Lower bounds from spin-reflection positivity for an acyclic C₁₁H₁₃ non-Kekulé triradical in the Pariser–Parr–Pople model

The molecule is C₁₁H₁₃, with the SMILES [CH2]C(=C)C=CC(=C)C=C([CH2])[CH2]. Its 11 carbons, numbered in that order, have one π orbital each, and the 10 bonds are 1–2–3, 4–5–6–7, 8–9–10, 2–4, 6–8 and 9–11. The Hamiltonian is H = −t Σ hᵢⱼ + U Σ nᵢ↑nᵢ↓ + Σ Vᵢⱼ(nᵢ − 1)(nⱼ − 1), where hᵢⱼ = Σσ (c†ᵢσ cⱼσ + h.c.) hops along a bond. Here t = 2.4 eV and U = 8 eV. The geometry is idealized as flat, with bonds of 1.4 Å and 120° angles; 1–2–4–5, 2–4–5–6, 4–5–6–8, 5–6–8–9 and 6–8–9–11 are trans. The last sum has each pair of atoms once. At r Å apart, Vᵢⱼ is the screened form U/(2√(1 + 0.6117r²)) rounded to 0.01 eV, which at the shortest distances gives 2.70 eV at 1.40 Å, 1.87 eV at 2.42 Å and 1.66 eV at 2.80 Å.

E(M) is the lowest energy of this finite lattice model with 11 π electrons and Sᶻ = M, that is, with total spin at least M. We certify these energies and the spin gap.

Bounds are rounded outwards (lower ones down, upper ones up), unless marked ≈. Differences and percentages come from the printed numbers.

Atoms 2, 5, 7, 8, 10 and 11 form one sublattice, against five in the other, and we start from half the difference, M = 1/2. Exchange particles and holes for the down spins, with a sign on one sublattice. A state becomes a 462×462 matrix W, indexed by the occupations a of six up electrons and b of six down holes. H acts as L(W) = TW + WT + D∘W, where T is the spinless hopping, ∘ multiplies entries, and D(a, b) = ½Σᵢⱼ Vᵢⱼ(aᵢ − bᵢ)(aⱼ − bⱼ) with Vᵢᵢ = 8 eV. Moving one electron from atom 1 to 2 costs D = 8 − 2.7 = 5.3 eV. The matrix V has no eigenvalue below 4.67 eV, so the cross term −a·Vb is minus a Gram matrix.

Replacing a Hermitian W by |W| can't raise that term and changes no other, so some lowest state has W₀ ⪰ 0 (Lieb). If W ≻ 0 and L(W) ⪰ eW, then E(1/2) tr(W₀W) = tr(W₀L(W)) ≥ e tr(W₀W). This matrix form of Barta's bound needs only 462×462 factorizations for 213,444 amplitudes. The Hückel levels are ±5.021, ±4.343, ±3.394, ±1.418 and 0 (three times) eV. W = 1 has L(W) = 2T, so the lowest six give e ≈ 2×(−14.176) = −28.352 eV. The best determinant found gives −16.65576 eV and a converged Lanczos vector −18.00457 eV. Errors below are measured from the latter, as shares of the correlation energy between the two, 1.34881 eV.

The matrix exp(−βT) is a projected spin-density-wave state, and multiplying its entries by exp(−gD), a Jastrow factor, keeps it positive (β and g are in 1/eV). With tr W² = 1 and δ = 10⁻⁷ added to the diagonal, the largest e and the Rayleigh quotient bracket E(1/2) (a dash is below −100):

β | g = 0 | g = 0.02 | g = 0.05 | g = 0.07 | g = 0.1
0.2 | [−20.3, −15.1] | [−20.6, −14.5] | [−21.2, −13.5] | [−21.7, −12.7] | [−22.4, −11.5]
0.4 | [–, −16.9] | [−51, −17.22] | [−19.6, −17.19] | [−19.3, −16.9] | [−20.0, −16.1]
0.5 | [–, −16.7] | [−78, −17.27] | [−23.0, −17.56] | [−18.95, −17.47] | [−19.4, −16.9]
1 | [–, −15.8] | [–, −16.6] | [−46, −17.49] | [−33, −17.74] | [−25.2, −17.70]
2 | [–, −15.4] | [–, −16.2] | [−69, −17.21] | [−54, −17.55] | [−44, −17.63]
5 | [–, −15.2] | [–, −16.1] | [–, −17.11] | [−80, −17.47] | [−73, −17.57]

The best lower bound here, at β = 0.5 and g = 0.07, errs by 70%, and the best upper bound, at β = 1 and g = 0.07, by 20%. The latter state's own lower bound is worse than that of W = 1. Lanczos vectors grown from W = 1 needn't be positive, so δ is tuned for their lower bounds.

steps | least eigenvalue of W | δ | E(1/2) ≥ | error | E(1/2) ≤ | error
4 | −0.02 | 0.03 | −20.79 | 207% | −15.559 | 181%
8 | −0.006 | 0.03 | −19.51 | 112% | −17.763 | 18%
12 | −0.003 | 0.03 | −20.73 | 202% | −17.976 | 2.1%
16 | −3×10⁻⁴ | 0.001 | −19.39 | 103% | −17.9969 | 0.57%
24 | −4×10⁻⁵ | 0.001 | −18.66 | 49% | −17.9998 | 0.35%
32 | −10⁻⁴ | 0.001 | −18.40 | 29% | −18.0012 | 0.25%
48 | −8×10⁻⁵ | 3×10⁻⁴ | −18.13 | 9.3% | −18.00455 | 0.0015%

After 126 Lanczos steps, W's eigenvalues begin 0.728, 0.374, 0.331, 0.180 and 0.166. With δ = 10⁻⁹ it proves −18.00458 ≤ E(1/2) ≤ −18.00457 eV, in 2.9 s. Other sectors go the same way.

M | size of W | free electrons | E(M) ≥ | E(M) ≤ | E(M) − E(M − 1)
1/2 | 462 | −28.352 | −18.0046 | −18.0045 | –
3/2 | 330 | −28.352 | −17.9591 | −17.9590 | [0.0454, 0.0456]
5/2 | 165 | −25.516 | −16.3778 | −16.3777 | [1.5812, 1.5814]
7/2 | 55 | −18.728 | −11.7052 | −11.7051 | [4.6725, 4.6727]
9/2 | 11 | −10.042 | −6.1302 | −6.1301 | [5.5749, 5.5751]
11/2 | 1 | 0.000 | 0.0000 | 0.0000 | [6.1301, 6.1302]

So the ground state is a doublet, and the lowest state of higher spin is 0.0454 to 0.0456 eV above it, against 0.000 eV for free electrons.